Is the CCSD density matrix that of any state? CNCHO with C2–N at 1.4 Å, (6e, 6o)

The model geometry is planar Cs, with these bond lengths in Å: C1–O 1.18; C1–N 1.40; C2–N 1.18; C1–H 1.11. Angles: C1–N–C2 180°, O–C1–N 125°, H–C1–N 111°. From there C2–N is set to 1.4 Å, the pieces moving rigidly. H is the Coulomb Hamiltonian of 6 electrons in the 6 natural orbitals of a ¹A′ CASSCF/def2-SVP solution, with 11 inner orbitals (9 a′, 2 a″) kept full. This finite model is defined by its integrals in double precision, and its lower bounds say nothing about the continuum.

Orbitals (Cs labels; main atomic weights):
1 (a′): σ(C2–N); N 2p 37%, C2 2s 31%, N 2s 17%
2 (a′): on C2; C2 2s 53%, C2 2p 40%
3 (a′): in-plane π(C2–N); N 2p 62%, C2 2p 37%
4 (a′): in-plane π*(C2–N); C2 2p 61%, N 2p 37%
5 (a″): π*(C2–N); C2 2p 78%, N 2p 13%
6 (a′): σ*(C2–N); C2 2p 45%, N 2s 22%, N 2p 16%

The determinant Φ with occupations |222000⟩ lies at −205.3268 hartree. E is H's lowest singlet eigenvalue, in millihartree (mEh) from there, and −E will be called the correlation energy. Which positivity conditions do the CCSD moments break, and does that take the CCSD energy below E?

Energy bounds are rounded outwards (lower ones down, upper ones up), and the Hartree–Fock, MP2, CCSD and CCSD(T) energies towards E. The bounds' gaps, and the percentages that follow, come from the printed numbers.

⟨H⟩ is linear in the one- and two-electron density matrices (the moments), so its minimum under conditions that every state obeys is a lower bound, here certified in interval arithmetic. The minimizing moments are called the optimum. With annihilators a, occupations n = a†a and their total N, ⟨B†B⟩ ≥ 0 for any linear combination B of monomials aa (D), a†a† (Q) or a†a (G). For aaa (T1) or a†aa (T2), the three-electron terms cancel in ⟨B†B + BB†⟩ ≥ 0. The moments are spin-invariant, and obey the sum rules ⟨X(N − 6)⟩ = ⟨XS_z⟩ = 0 for X = 1 or a†a.

Full CI (100 ¹A′ functions) gives a state Ψ with the leading weights |222000⟩ 0.918, |220200⟩ 0.038, |202020⟩ 0.017, |121101⟩ 0.0095, |211101⟩ 0.0049, |022002⟩ 0.0029. Ψ proves E ≤ −97.007 and is numerically exact, so a lower bound's gap to that is its own slack. MP2, CCSD (iterated from the CISD amplitudes) and CCSD(T) are floating-point values for the same H, on the restricted Hartree–Fock solution that Φ relaxes to. Its HOMO–LUMO gap is 0.63 hartree. In mEh from Φ, it lies at −0.890, MP2 at −71.603, CCSD at −95.540 and CCSD(T) at −96.493.

The CCSD moments are symmetrized matrix elements between its left (Λ) and right states. They obey the sum rules and give its energy, but since the two states differ, squares need not be positive. Like the optima, they are uncertified. In this selection, n with no arrow counts both spins, and S is an orbital's spin.
rounded mean of | Ψ | CCSD | DQG+T1+T2 | DQG
n₁ | 1.979 | 1.980 | 1.979 | 1.976
n₂ | 1.949 | 1.951 | 1.948 | 1.939
n₃ | 1.905 | 1.908 | 1.905 | 1.890
n₄ | 0.101 | 0.096 | 0.101 | 0.115
n₅ | 0.040 | 0.039 | 0.040 | 0.050
n₆ | 0.027 | 0.026 | 0.028 | 0.030
a†₄↑a†₄↓a₃↓a₃↑ | −0.193 | −0.190 | −0.192 | −0.200
a†₅↑a†₅↓a₂↓a₂↑ | −0.131 | −0.130 | −0.132 | −0.139
a†₆↑a†₆↓a₁↓a₁↑ | −0.056 | −0.056 | −0.057 | −0.070
S₃·S₄ | −0.009 | −0.008 | −0.008 | −0.006
S₄·S₆ | −0.005 | −0.005 | −0.005 | −0.007

An eigenvalue is the least value of a condition's mean square over B with coefficients of norm 1. For the CCSD moments:
condition | eigenvalue | its operator B
D | −0.00022 | 0.80 a₅↓a₅↑ − 0.53 a₄↓a₄↑ + 0.25 a₆↓a₆↑ − 0.10 a₃↓a₃↑ + …
Q | −0.00018 | 0.86 a†₃↑a†₃↓ − 0.42 a†₂↑a†₂↓ − 0.19 a†₁↑a†₁↓ + 0.15 a†₄↑a†₄↓ − 0.10 a†₁↑a†₂↓ + …
G | −0.00011 | 0.80 a†₁↑a₆↓ − 0.43 a†₃↑a₄↓ − 0.41 a†₂↑a₆↓ + …
T1 | above −10⁻⁵ | –
T2 | −0.00030 | 0.54 n₄↓a₄↑ + 0.35 n₆↑a₄↑ + 0.31 n₆↓a₄↑ + 0.29 a†₁↑a₆↑a₃↑ + 0.22 a†₄↓a₃↓a₃↑ + …

CCSD violates D, for example on orbitals 1 [σ(C2–N)], 2 [on C2], 3 [in-plane π(C2–N)], 4 [in-plane π*(C2–N)] and 6 [σ*(C2–N)]. Take B₁ = a₃↑a₁↑, B₂ = a₃↑a₂↑ and B₃ = a₆↑a₄↑.
rounded mean of | Ψ | CCSD
B₁†B₁ = n₁↑n₃↑ | 0.943221 | 0.944939
B₂†B₂ = n₂↑n₃↑ | 0.929053 | 0.930675
B₃†B₃ = n₄↑n₆↑ | 0.002769 | 0.001796
B₁†B₂ = n₃↑a†₁↑a₂↑ | −0.001046 | −0.001052
B₁†B₃ = a†₁↑a†₃↑a₆↑a₄↑ | 0.028074 | 0.026665
B₂†B₃ = a†₂↑a†₃↑a₆↑a₄↑ | −0.032653 | −0.031637
For B = 3B₁ − 4B₂ − 107B₃, the last column gives ⟨B†B⟩ = 9×0.944939 + 16×0.930675 + 11449×0.001796 + 24×0.001052 − 642×0.026665 − 856×0.031637 = −0.217299, against 9.106746 in Ψ.

CCSD violates Q, for example on orbitals 1 [σ(C2–N)], 3 [in-plane π(C2–N)] and 4 [in-plane π*(C2–N)]. Take B₁ = a†₄↑a†₄↓, B₂ = a†₃↑a†₃↓ and B₃ = a†₁↑a†₁↓.
rounded mean of | Ψ | CCSD
B₁†B₁ = (1−n₄↑)(1−n₄↓) = 1 − n₄↑ − n₄↓ + n₄↑n₄↓ | 0.94230 | 0.94468
B₂†B₂ = (1−n₃↑)(1−n₃↓) = 1 − n₃↑ − n₃↓ + n₃↑n₃↓ | 0.04037 | 0.03856
B₃†B₃ = (1−n₁↑)(1−n₁↓) = 1 − n₁↑ − n₁↓ + n₁↑n₁↓ | 0.00365 | 0.00350
B₁†B₂ = a₄↓a₄↑a†₃↑a†₃↓ = a†₃↑a†₃↓a₄↓a₄↑ | −0.19285 | −0.19008
B₁†B₃ = a₄↓a₄↑a†₁↑a†₁↓ = a†₁↑a†₁↓a₄↓a₄↑ | −0.01436 | −0.01421
B₂†B₃ = a₃↓a₃↑a†₁↑a†₁↓ = a†₁↑a†₁↓a₃↓a₃↑ | 0.00396 | 0.00400
For B = 2B₁ + 10B₂ − 3B₃, the last column gives ⟨B†B⟩ = 4×0.94468 + 100×0.03856 + 9×0.00350 − 40×0.19008 + 12×0.01421 − 60×0.00400 = −0.00646, against 0.05977 in Ψ.

CCSD violates G, for example on orbitals 3 [in-plane π(C2–N)] and 5 [π*(C2–N)]. Take B₁ = a†₅↓a₃↓ and B₂ = a†₃↑a₅↑.
rounded mean of | Ψ | CCSD
B₁†B₁ = n₃↓(1−n₅↓) = n₃↓ − n₃↓n₅↓ | 0.933360 | 0.934693
B₂†B₂ = (1−n₃↑)n₅↑ = n₅↑ − n₃↑n₅↑ | 0.001045 | 0.000014
B₁†B₂ = a†₃↓a₅↓a†₃↑a₅↑ = a†₃↑a†₃↓a₅↓a₅↑ | −0.004593 | −0.004487
In the last column the cross term's size exceeds the Cauchy–Schwarz limit √(0.934693×0.000014) = 0.003617. For B = B₁ + 151B₂, ⟨B†B⟩ = 0.934693 + 22801×0.000014 − 302×0.004487 = −0.101167, against 23.373319 in Ψ.

The lower bounds L are:
conditions | L | gap over −E | seconds
DQ | −303.249 | 213% | 0.05
DQG | −104.545 | 7.8% | 0.1
DQG+T1 | −99.477 | 2.5% | 0.2
DQG+T1+T2 | −97.251 | 0.25% | 0.9
Each comes with an identity ⟨H⟩ − L = a sum of squares, which holds for any moments that obey the sum rules. Split by condition, the certificates found give, in mEh:
certificate | moments | D | Q | G | T1 | T2 | rounding | ⟨H⟩ − L
DQ | Ψ | 106.097 | 100.143 | – | – | – | 0.002 | 206.242
DQ | CCSD | 103.973 | 103.736 | – | – | – | 0.000 | 207.709
DQG | Ψ | 0.405 | 1.065 | 6.067 | – | – | 0.001 | 7.538
DQG | CCSD | 0.370 | 1.298 | 7.338 | – | – | −0.001 | 9.005
DQG+T1 | Ψ | 0.027 | 0.225 | 1.387 | 0.830 | – | 0.001 | 2.470
DQG+T1 | CCSD | 0.095 | 0.216 | 2.783 | 0.843 | – | 0.000 | 3.937
DQG+T1+T2 | Ψ | 0.002 | 0.011 | 0.050 | 0.000 | 0.179 | 0.002 | 0.244
DQG+T1+T2 | CCSD | 0.004 | 0.021 | 0.178 | 0.000 | 1.508 | 0.000 | 1.711

CCSD is at least 1.467 mEh above E (about 1.5% of −E), although no state has its moments. CCSD(T) is at least 0.514 mEh above E (about 0.53% of −E). MP2 is at least 25.404 mEh above E (about 26% of −E).